Testing six moments of two qubits

X, Y, Z are Pauli matrices. Does any state have these means?
  (a) ⟨X₁⟩ = 0.6, ⟨X₂⟩ = 1, ⟨Z₂⟩ = 0.2, ⟨X₁X₂⟩ = 0.6, ⟨X₁Z₂⟩ = 0, ⟨Z₁X₂⟩ = −0.8
  (b) ⟨X₁⟩ = 1, ⟨X₂⟩ = 0.8, ⟨Z₂⟩ = −0.6, ⟨X₁X₂⟩ = 0.8, ⟨X₁Z₂⟩ = −0.6, ⟨Z₁X₂⟩ = 0
  (c) ⟨X₁⟩ = −0.1, ⟨X₂⟩ = 0, ⟨Z₂⟩ = −0.2, ⟨X₁X₂⟩ = 0.2, ⟨X₁Z₂⟩ = 0.7, ⟨Z₁X₂⟩ = 1
  (d) ⟨X₁⟩ = −0.6, ⟨X₂⟩ = 0, ⟨Z₂⟩ = 0.6, ⟨X₁X₂⟩ = 0, ⟨X₁Z₂⟩ = −1, ⟨Z₁X₂⟩ = 0.8

(a) For A = x₁ + x₂·Z₂ + x₃·X₁Z₂ + x₄·iX₁Y₂ + x₅·iZ₁Y₂ with real x, every state has ⟨A†A⟩ = xᵀMx ≥ 0. Here Mᵢⱼ is the real part of ⟨Oᵢ†Oⱼ⟩, for the operators O in A:
  M₁₁ = 1; M₁₂ = ⟨Z₂⟩; M₁₃ = ⟨X₁Z₂⟩; M₁₄ = 0; M₁₅ = 0
  M₂₂ = 1; M₂₃ = ⟨X₁⟩; M₂₄ = ⟨X₁X₂⟩; M₂₅ = ⟨Z₁X₂⟩
  M₃₃ = 1; M₃₄ = ⟨X₂⟩; M₃₅ = 0
  M₄₄ = 1; M₄₅ = 0
  M₅₅ = 1
With the given numbers, M = [[1, 0.2, 0, 0, 0], [0.2, 1, 0.6, 0.6, −0.8], [0, 0.6, 1, 1, 0], [0, 0.6, 1, 1, 0], [0, −0.8, 0, 0, 1]]. No principal 2 × 2 minor is negative. Completing squares,
  5xᵀMx = (1/5)(5x₁ + x₂)² + (1/5)(−4x₂ + 5x₅)² + (1/5)(3x₂ + 5x₃ + 5x₄)² − (1/5)x₂².

The squared forms are independent, so a negative coefficient makes xᵀMx negative for some x, and no state has these means. For example, A = 1 − 4Z₂ + X₁Z₂ + iX₁Y₂ − 3iZ₁Y₂ demands 28 − 8⟨Z₂⟩ + 2⟨X₁Z₂⟩ − 8⟨X₁⟩ − 8⟨X₁X₂⟩ + 24⟨Z₁X₂⟩ + 2⟨X₂⟩ ≥ 0, but 28 − 8·0.2 − 8·0.6 − 8·0.6 + 24·(−0.8) + 2 = −0.4.

(b) With the given numbers, M = [[1, −0.6, −0.6, 0, 0], [−0.6, 1, 1, 0.8, 0], [−0.6, 1, 1, 0.8, 0], [0, 0.8, 0.8, 1, 0], [0, 0, 0, 0, 1]]. Completing squares,
  5xᵀMx = 5x₅² + (1/5)(5x₁ − 3x₂ − 3x₃)² + (1/5)(4x₂ + 4x₃ + 5x₄)².

No square has a negative coefficient, which proves nothing by itself. But the means are those of |↑↑⟩ + 2|↑↓⟩ + |↓↑⟩ + 2|↓↓⟩ (with Z = 1 on ↑), of squared norm 10.

(c) With the given numbers, M = [[1, −0.2, 0.7, 0, 0], [−0.2, 1, −0.1, 0.2, 1], [0.7, −0.1, 1, 0, 0], [0, 0.2, 0, 1, 0], [0, 1, 0, 0, 1]]. Completing squares,
  10xᵀMx = 10(x₂ + x₅)² + (2/5)(x₂ + 5x₄)² + (1/10)(10x₁ − 2x₂ + 7x₃)² + (1/510)(4x₂ + 51x₃)² − (212/255)x₂².

No state has these means: A = 1 + 3Z₂ − iX₁Y₂ − 3iZ₁Y₂ demands 20 + 6⟨Z₂⟩ − 6⟨X₁X₂⟩ − 18⟨Z₁X₂⟩ ≥ 0, but 20 + 6·(−0.2) − 6·0.2 − 18 = −0.4.

(d) With the given numbers, M = [[1, 0.6, −1, 0, 0], [0.6, 1, −0.6, 0, 0.8], [−1, −0.6, 1, 0, 0], [0, 0, 0, 1, 0], [0, 0.8, 0, 0, 1]]. Completing squares,
  5xᵀMx = 5x₄² + (1/5)(4x₂ + 5x₅)² + (1/5)(5x₁ + 3x₂ − 5x₃)².

The means pass, and are those of 2|↑↑⟩ + |↑↓⟩ − 2|↓↑⟩ + |↓↓⟩, of squared norm 10.